The fourth light-hole miniband of a GaAs/AlGaAs superlattice with nine layers in 30.5 nm

At zero in-plane momentum, a light hole's envelope u(z) has H = −(d/dz) p (d/dz) + V, with p = (38.1/m) meV nm² for a relative mass m. These model layers repeat without end:

layer | material | d (nm) | V (meV) | m
1 | Al0.3Ga0.7As | 1 | 150 | 0.12
2 | GaAs | 5 | 0 | 0.09
3 | Al0.1Ga0.9As | 2.5 | 50 | 0.1
4 | Al0.3Ga0.7As | 2.5 | 150 | 0.12
5 | GaAs | 7 | 0 | 0.09
6 | Al0.1Ga0.9As | 3.5 | 50 | 0.1
7 | Al0.3Ga0.7As | 2.5 | 150 | 0.12
8 | GaAs | 4 | 0 | 0.09
9 | Al0.1Ga0.9As | 2.5 | 50 | 0.1

Enclose miniband 4 for all Bloch vectors, in meV.

All bounds are rounded outwards (lower ones down, upper ones up). Widths, gaps and percentages come from the printed bounds.

A free (Neumann) cut lets u jump, so it can only lower the levels. A hard (Dirichlet) one forces u = 0, and can only raise them. Neither leaves any dependence on the Bloch vector. Cutting all nine interfaces leaves boxes with levels V + p(jπ/d)², from j = 0 if free and j = 1 if hard. Here p ≈ 317.5, 423.33, 381.0, 317.5, 423.33, 381.0, 317.5, 423.33, 381.0 and pπ²/d² ≈ 3134, 167.1, 601.7, 501.4, 85.27, 307.0, 501.4, 261.1, 601.7. Rounded outwards, the free levels start 0, 0, 0, 50, 50 and the hard ones 86, 168, 262, 342, 357.

Cutting through the middles of layers 1, 4 and 7 leaves three wells.

between layers | lowest free levels ≥ | lowest hard levels ≤
1 and 4 | 27.2, 115.1 | 58.2, 208.1
4 and 7 | 24.7, 86.2, 157.1 | 32.4, 117.6, 230.2
7 and 1 | 38.1, 132.6 | 67.5, 254.5

Sorted, these put miniband 4 in [86.2, 117.6] and miniband 5 above 115.1, which doesn't separate them.

Each level is certified by a count. A layer's solution with end values u and w gives ⟨H − E⟩ = a(u² + w²) − 2buw, where q = √(|E − V|/p), a = pq cot qd and b = pq/sin qd (hyperbolic if E < V). Adding these forms gives an exact Schur complement, a cyclic matrix in which neighbouring interfaces couple by −b (the last by +b if u is antiperiodic). So the levels below E number Σ ⌊qd/π⌋, over layers with E > V, plus that matrix's negative pivots (Wittrick–Williams).

By Floquet theory the bottom of miniband 4 is the fourth antiperiodic level. At E = 96.6, with p and q unrounded in the later columns:

layer | E − V | q | qd | a | b
1 | −53.4 | 0.4101 | 0.410 | 335.10 | 308.77
2 | 96.6 | 0.4777 | 2.388 | −215.71 | 295.68
3 | 46.6 | 0.3497 | 0.874 | 111.43 | 173.70
4 | −53.4 | 0.4101 | 1.025 | 168.66 | 107.21
5 | 96.6 | 0.4777 | 3.344 | 986.21 | −1006.73
6 | 46.6 | 0.3497 | 1.224 | 48.15 | 141.68
7 | −53.4 | 0.4101 | 1.025 | 168.66 | 107.21
8 | 96.6 | 0.4777 | 1.911 | −71.53 | 214.50
9 | 46.6 | 0.3497 | 0.874 | 111.43 | 173.70

From the interface before layer 1, the diagonal is 446.53, 119.39, −104.28, 280.09, 1154.87, 1034.36, 216.81, 97.13, 39.90 and the corner entry 173.70. These rounded entries have pivots 447, −94.1, 825, 244, 1108, 119, 48.6, −139, 12.0, of the same signs as the exact ones, so the count is 1 + 2 = 3 and the bottom is above 96.6.

The top of miniband 4 is the fourth periodic level. At E = 100.9:

layer | E − V | q | qd | a | b
1 | −49.1 | 0.3933 | 0.393 | 333.70 | 309.46
2 | 100.9 | 0.4882 | 2.441 | −245.10 | 320.60
3 | 50.9 | 0.3655 | 0.914 | 107.42 | 175.87
4 | −49.1 | 0.3933 | 0.983 | 165.50 | 108.63
5 | 100.9 | 0.4882 | 3.417 | 730.10 | −758.79
6 | 50.9 | 0.3655 | 1.279 | 41.79 | 145.39
7 | −49.1 | 0.3933 | 0.983 | 165.50 | 108.63
8 | 100.9 | 0.4882 | 1.953 | −83.04 | 222.73
9 | 50.9 | 0.3655 | 0.914 | 107.42 | 175.87

From the interface before layer 1, the diagonal is 441.12, 88.60, −137.68, 272.92, 895.60, 771.89, 207.29, 82.46, 24.38 and the corner entry −175.87. These rounded entries have pivots 441, −128, 662, 226, 843, 89.3, −29.6, 482, −4.0, of the same signs as the exact ones, so the count is 1 + 3 = 4 and the top is below 100.9.

Bisecting on the same count gives the levels for each choice of cut:

cut at | bottom ≥ | top ≤ | excess over the last row's width | time
every interface | 50 | 342 | 6886% | –
every barrier | 86.2 | 117.6 | 651% | 0.8 s
middle of layer 1 only | 96.68 | 100.91 | 1.2% | 0.2 s on average
middle of layer 2 only | 66.0 | 121.5 | 1228% | –
middle of layer 3 only | 93.38 | 101.22 | 88% | –
middle of layer 4 only | 92.6 | 109.0 | 292% | –
middle of layer 5 only | 56.8 | 118.5 | 1376% | –
middle of layer 6 only | 93.7 | 126.0 | 673% | –
middle of layer 7 only | 91.6 | 104.1 | 199% | –
middle of layer 8 only | 62.5 | 120.6 | 1290% | –
middle of layer 9 only | 96.34 | 102.72 | 53% | –
no cut | 96.68 | 100.86 | – | 0.1 s

The free cut in layer 7 loses about 5.1 at the bottom. Adding γu² just after it and subtracting γu² just before it changes nothing in the uncut crystal, but makes the bound 95.36 at γ = −72, 96.68 at γ = −140 and 81.38 at γ = −290 meV nm. These γ are chosen from the uncut crystal's edge state, as about half, once and twice its p(du/dz)/u ≈ −144 there.

With no cut, the bottom is also at most 96.69 and the top at least 100.85, so the width lies in [4.16, 4.18]. Miniband 3 ends in [56.83, 56.84], so the gap below lies in [39.84, 39.86]. Miniband 5 starts in [130.67, 130.68], so the gap above lies in [29.81, 29.83].